Rydberg blockade on an 11-site patch of the maple-leaf lattice, at detuning Δ = 0

11 atoms sit on a triangular grid of spacing 1 (dots are empty):
   .   1   .
 2   3   .   .
   4   5   .
 .   6   7   .
   8   .   9
10   .   .  11
A radius of 1.3 blockades 14 pairs: 1–3, 2–3, 2–4, 3–4, 3–5, 4–5, 4–6, 5–6, 5–7, 6–7, 6–8, 7–9, 8–10, 9–11. No such pair may be doubly excited. In units of half the Rabi frequency, H = −Σ σˣᵢ − Δk on the allowed configurations, where k counts excited atoms and Δ = 0. Bound the lowest energy E₀.

Bounds, including those on Hψ/ψ, ⟨k⟩ and the cliques' levels, are rounded outwards (lower ones down, upper ones up). Widths come from the printed bounds.

Keeping the blockade only inside the cliques {1}, {2,3,4}, {5,6,7}, {8,10}, {9,11} enlarges the space, which can only lower the energy. Each clique is then a superatom whose drive grows as √size, with lowest level −√3 > −1.733, −√2 > −1.415 and −√1 = −1, so E₀ ≥ −2×1.733 − 2×1.415 − 1 = −7.296.

Off-diagonal elements are ≤ 0, so E₀ ≥ min Hψ/ψ for any ψ > 0 (Barta). The N(k) configurations with k excitations leave at most F(k) atoms free to be excited. Take ψ = 0.7ᵏ. Then Hψ/ψ (last column) is lowest for an excited set that leaves the most free:
k | N | such a set | its free atoms | F | −k/0.7 − 0.7F ≥
0 | 1 | {} | {1…11} | 11 | −7.7
1 | 11 | {1} | {2,4…11} | 9 | −7.73
2 | 41 | {1,2} | {5…11} | 7 | −7.76
3 | 65 | {1,2,10} | {5,6,7,9,11} | 5 | −7.79
4 | 43 | {1,2,10,11} | {5,6,7} | 3 | −7.82
5 | 10 | {1,2,5,8,9} | {} | 0 | −7.15
So this ψ gives E₀ ≥ −7.82. From above, ψ = 0.65ᵏ weights the rows by N×0.4225ᵏ ≈ 1, 4.65, 7.32, 4.90, 1.37, 0.135. The unrounded weights give ⟨k⟩ ≥ 2.072, so E₀ ≤ −(2/0.65)⟨k⟩ ≤ −6.37.

Now let ψ be any function of k. Barta gives E₀ ≥ −7.75 if every ratio r(k) = ψ(k+1)/ψ(k) has F(k)r(k) ≤ 7.75 − k/r(k−1). Rounding each down:
  r(0) = 7.75/11 → 0.704
  r(1) = (7.75 − 1/0.704)/9 → 0.703
  r(2) = (7.75 − 2/0.703)/7 → 0.7
  r(3) = (7.75 − 3/0.7)/5 → 0.692
  r(4) = (7.75 − 4/0.692)/3 → 0.656
and finally 7.75 − 5/0.656 ≈ 0.13 ≥ 0. This is a tridiagonal eigenproblem with squared off-diagonals (k+1)F(k) = 11, 18, 21, 20, 15. Rayleigh's upper bound replaces F(k) by its mean (k+1)N(k+1)/N(k), giving 11, 2²×41/11 ≈ 14.9, 3²×65/41 ≈ 14.3, 4²×43/65 ≈ 10.6, 5²×10/43 ≈ 5.81.

Or each excited atom brings its own factor:
atoms | neighbours | factor | true occupation ≈
1 | 1: {3} | 0.92 | 0.44
10 | 10: {8} | 0.71 | 0.30
11 | 11: {9} | 0.71 | 0.33
2 | 2: {3,4} | 0.68 | 0.33
8 | 8: {6,10} | 0.71 | 0.18
9 | 9: {7,11} | 0.71 | 0.14
7 | 7: {5,6,9} | 0.61 | 0.17
3 | 3: {1,2,4,5} | 0.39 | 0.04
4 | 4: {2,3,5,6} | 0.61 | 0.09
5 | 5: {3,4,6,7} | 0.56 | 0.15
6 | 6: {4,5,7,8} | 0.56 | 0.10
Of the 171 configurations, none is worse than the first of these three:
  {1,4,7,11} excited, {8,10} free: −1/0.92 − 2/0.61 − 1/0.71 − 2×0.71 ≥ −7.195
  {1,2,5} excited, {8,9,10,11} free: −1/0.92 − 1/0.68 − 1/0.56 − 4×0.71 ≥ −7.184
  {1,4,7,10,11} excited, none free: −1/0.92 − 2/0.61 − 2/0.71 ≥ −7.183
So E₀ ≥ −7.195, against −7.82 with one factor.

Barta's and Rayleigh's bounds, each optimized separately, with parameters counted after symmetry and widths relative to the 6.5931 that driving provably gains:
  ψ(k), from the two tridiagonal eigenvalues (5 parameters): [−7.7402, −6.3912], 20%
  a factor per excited atom (11 parameters): [−7.1698, −6.5761], 9.0%
  × a function of k (15 parameters): [−7.0063, −6.5787], 6.5%
  × a factor per free atom (22 parameters): [−6.6799, −6.5922], 1.3%
  × pair factors at distance 2 in the blockade graph (32 parameters): [−6.6473, −6.5924], 0.83%
  eigenvector (all 171 configurations): [−6.5932, −6.5931]

Elsewhere ψ(k) gives [−2.48, −2.32] at Δ = −4, [−14.54, −12.57] at Δ = 2 and [−100.75, −100.29] at Δ = 20. For large Δ the ends approach −5Δ − 15/Δ and −5Δ − 5.81/Δ.